Proving the ground-state spin of a triangle of two-orbital ions with seven electrons as the hopping varies

The cluster has six orbitals and seven electrons, with model parameters in eV:
- ions A, B and C: orbitals a and b at ε = 0; U = 2, J = 0.3
Each atom has Σ εᵢnᵢ + U Σ nᵢ↑nᵢ↓, plus Kanamori's (U − 5J/2)nᵢnⱼ − 2J Sᵢ·Sⱼ + J(c†ᵢ↑c†ᵢ↓cⱼ↓cⱼ↑ + h.c.) for each pair of its orbitals. The hopping −t Σσ (c†ᵢσ cⱼσ + h.c.) has t = 1 for A(a)–B(a), B(a)–C(a) and A(a)–C(a); t = 0.25 for A(b)–B(b), B(b)–C(b) and A(b)–C(b).

Let H(λ) be this Hamiltonian with every hopping multiplied by λ. E(S) is the finite model's lowest energy with seven electrons and total spin S. Which spin is lowest at each point of 0.2 ≤ λ ≤ 1.2?

Lower bounds are rounded down (after a tiny safety margin that can shift even round values), intervals where the spin is proved are rounded inwards, and those that contain a crossing outwards. Percentages come from the printed intervals.

Values on a grid prove nothing in between, but each E is a minimum of functions linear in λ, and so is concave. It therefore lies above the chord through any two lower bounds, between their points, and below the straight line ⟨H(λ)⟩ of any one trial state, whose slope is that state's hopping energy per unit λ. The lower bounds below come from verified Cholesky factorizations (the numbers of multiplets are 210 for S = 1/2, 84 for S = 3/2 and six for S = 5/2; 0.1 s in all), and the lines from the lowest state at each point, rounded upwards.

λ | E(1/2) ≥ | line above E(1/2) | E(3/2) ≥ | line above E(3/2) | E(5/2) ≥ | line above E(5/2)
0.2 | 6.4336 | 6.7523 − 1.5927λ | 6.3573 | 6.7314 − 1.8699λ | 6.2999 | 6.7001 − 1.9999λ
0.5 | 5.8612 | 7.2095 − 2.6964λ | 5.7565 | 6.8097 − 2.106λ | 5.6999 | 6.7001 − 1.9999λ
0.58 | 5.6402 | 7.2769 − 2.8217λ | 5.5388 | 7.2142 − 2.8884λ | 5.5399 | 6.7001 − 1.9999λ
0.8 | 4.9941 | 7.4163 − 3.0276λ | 4.8806 | 7.3422 − 3.0769λ | 5.0999 | 6.7001 − 1.9999λ
0.98 | 4.3181 | 8.189 − 3.9498λ | 4.3177 | 7.4253 − 3.1709λ | 4.7399 | 6.7001 − 1.9999λ
1.2 | 3.4387 | 8.2836 − 4.0373λ | 3.6111 | 7.5091 − 3.2482λ | 4.2999 | 6.7001 − 1.9999λ

The lines above E(3/2) from λ = 0.58 and 0.8 meet at λ ≈ 0.67905, at a height of 5.2528. The nearest rival chord, under E(5/2), is at 5.3418 there and clears both ends too, so S = 3/2 on that whole interval. Between λ = 0.5 and 0.58, the chord under E(3/2) minus the line 6.7001 − 1.9999λ above E(5/2) goes from 0.05635 to −0.001358, which gives S = 5/2 from 0.5 up to 0.5781. Between λ = 0.8 and 0.58, the chord under E(5/2) minus the line 7.3422 − 3.0769λ above E(3/2) goes from 0.21922 to −0.017698, which gives S = 3/2 from 0.8 down to 0.597. Between λ = 1.2 and 0.98, the chord under E(3/2) minus the line 8.2836 − 4.0373λ above E(1/2) goes from 0.17226 to −0.009346, which gives S = 1/2 from 1.2 down to 0.992. The points were chosen one at a time, each near the middle of a long stretch that was still open. Using every interval's chords and the lines from its two ends, they decide this much:

point added | proved | share of the range left open
0.2 and 1.2 | S = 5/2 on (0.2, 0.27); S = 1/2 on (1.07, 1.2) | 80%
0.5 | S = 5/2 on (0.2, 0.55); S = 1/2 on (1.03, 1.2) | 48%
0.8 | S = 5/2 on (0.2, 0.561); S = 3/2 on (0.597, 0.939); S = 1/2 on (1.001, 1.2) | 9.8%
0.98 | S = 5/2 on (0.2, 0.561); S = 3/2 on (0.597, 0.98); S = 1/2 on (0.981, 1.2) | 3.7%
0.58 | S = 5/2 on (0.2, 0.5781); S = 3/2 on (0.579, 0.9803); S = 1/2 on (0.9807, 1.2) | 0.13%

The sextet and the quartet cross somewhere in 0.5781 ≤ λ ≤ 0.5790. At λ = 0.58 their lines' slopes are −1.9999 and −2.8884, so raising λ favours the quartet. The quartet and the doublet cross somewhere in 0.9803 ≤ λ ≤ 0.9807. At λ = 0.98 their lines' slopes are −3.1709 and −3.9498, so raising λ favours the doublet.